Ground-state energy in the plane of matter with the screened vortex repulsion K₀(r)

Identical classical particles lie in the plane at mean density 1, with the pair energy v(r) = K₀(r). Bound e₀, the infimum of the energy per particle e over all periodic configurations, with any cell and any number of particles in it.

Bounds are rounded outwards (lower ones down, upper ones up). Gaps come from the printed bounds.

The potential is a mixture of Gaussians, v = ∫ exp(−τr²) dμ with dμ = exp(−0.25/τ) dτ/(2τ). Each is positive and has a positive transform, so it contributes at least the larger of 0 and [(π/τ) − 1]/2. So split v at τ = π into the narrow part s and the wide part w, with ŵ(k) = ∫₀^π (π/τ) exp(−π²k²/τ) dμ. Poisson summation gives
e = b + ½ Σ n s(r) + ½ Σ m ŵ(k),
where n is the mean number of partners at distance r, m ≥ 0 is the Bragg intensity at |k| > 0 (1 for each reciprocal vector of a lattice), and transforms use exp(−2πik·x). Both sums are nonnegative, as in Onsager's argument, so e₀ ≥ b = [ŵ(0) − w(0)]/2 ≈ (5.802562 − 1.015915)/2, which rounds down to 2.393323.

Crystals, with both sums taken over all shells and their tails bounded:
crystal | first two r (n) | ½ Σ n s | first two k (m) | ½ Σ m ŵ | e, at most
triangular | 1.075 (6), 1.861 (6) | 0.00836 | 1.075 (6), 1.861 (6) | 0.00993 | 2.41162
square | 1 (4), 1.414 (4) | 0.01046 | 1 (4), 1.414 (4) | 0.01266 | 2.41645
honeycomb | 0.877 (3), 1.52 (6) | 0.01967 | 0.76 (1.5), 1.316 (6) | 0.03094 | 2.44394
kagome | 0.931 (4), 1.612 (4) | 0.01755 | 0.62 (0.67), 1.075 (0.67) | 0.03899 | 2.44987
Carried to more digits, the first has e ≤ 2.411617644131.

The sums can't both be small. For any radial Schwartz function g, Σ n g(r) − Σ m ĝ(k) = ĝ(0) − g(0), so g ≤ s and ĝ ≥ −ŵ give Cohn and Kumar's bound e₀ ≥ b + [ĝ(0) − g(0)]/2. One shell, the same in r and k, satisfies this identity for every cubic in x = πr² times e⁻ˣ if 2x² − 9x + 6 = 0 and n = m = eˣ/(2x − 1). The larger root is x = 3.686, so r = 1.0832 and n = 6.260. A cubic can thus gain at most (6.260/2)(0.002592 + 0.003074), which rounds up to 0.0178. With x = πr² and y = πk², the transform takes x, x², x³ times e⁻ˣ to 1 − y, 2 − 4y + y², 6 − 18y + 9y² − y³ times e⁻ʸ. So
g = (−0.0324 + 0.0156x + 0.028x² − 0.00604x³) e⁻ˣ has
ĝ = (0.00296 − 0.01888y − 0.02636y² + 0.00604y³) e⁻ʸ.
Interval arithmetic proves both inequalities for this pair, which gains 0.01768: e₀ ≥ 2.41100.

Optimized polynomials, verified in the same way. Gaps are relative to the correlation energy, 0.7300, by which the upper bound undercuts the 3.1416 of uncorrelated particles. The shells (uncertified) are the first with a weight over 0.001 in the relaxed optimum, the cheapest n, m ≥ 0 that obey Poisson's formula to that degree. No configuration need have them.
degree | r (n) | k (m) | lower bound | gap | seconds
3 | 1.083 (6.26) | 1.083 (6.26) | 2.411058 | 0.077% | 0.06
7 | 1.075 (6.03), 1.92 (9.31) | 1.075 (6.03), 1.92 (9.31) | 2.4115621 | 0.0076% | 0.09
11 | 1.075 (6.01), 1.884 (7.32) | 1.075 (6.01), 1.884 (7.32) | 2.4116009 | 0.0023% | 0.1
19 | 1.075 (6), 1.861 (6) | 1.075 (6), 1.861 (6) | 2.411617608 | 4.9×10⁻⁶% | 0.2
31 | 1.075 (6), 1.861 (6) | 1.075 (6), 1.861 (6) | 2.411617644051 | 1.1×10⁻⁸% | 0.4
So 2.411617644051 ≤ e₀ ≤ 2.411617644131.

With the g of degree 31, Σ n (s − g) is at most twice the gap of 8.0×10⁻¹¹ in any configuration at least as good as the best crystal here. For r ≤ 0.85, s − g ≥ 0.0076, so a particle averages at most 2.2×10⁻⁸ partners there, where an ideal gas has 2.3. For r ≤ 0.95, s − g ≥ 0.0016, so a particle averages at most 1.0×10⁻⁷ partners there, where an ideal gas has 2.8. For 1.25 ≤ r ≤ 1.55, s − g ≥ 0.0003, so a particle averages at most 5.4×10⁻⁷ partners there, where an ideal gas has 2.6.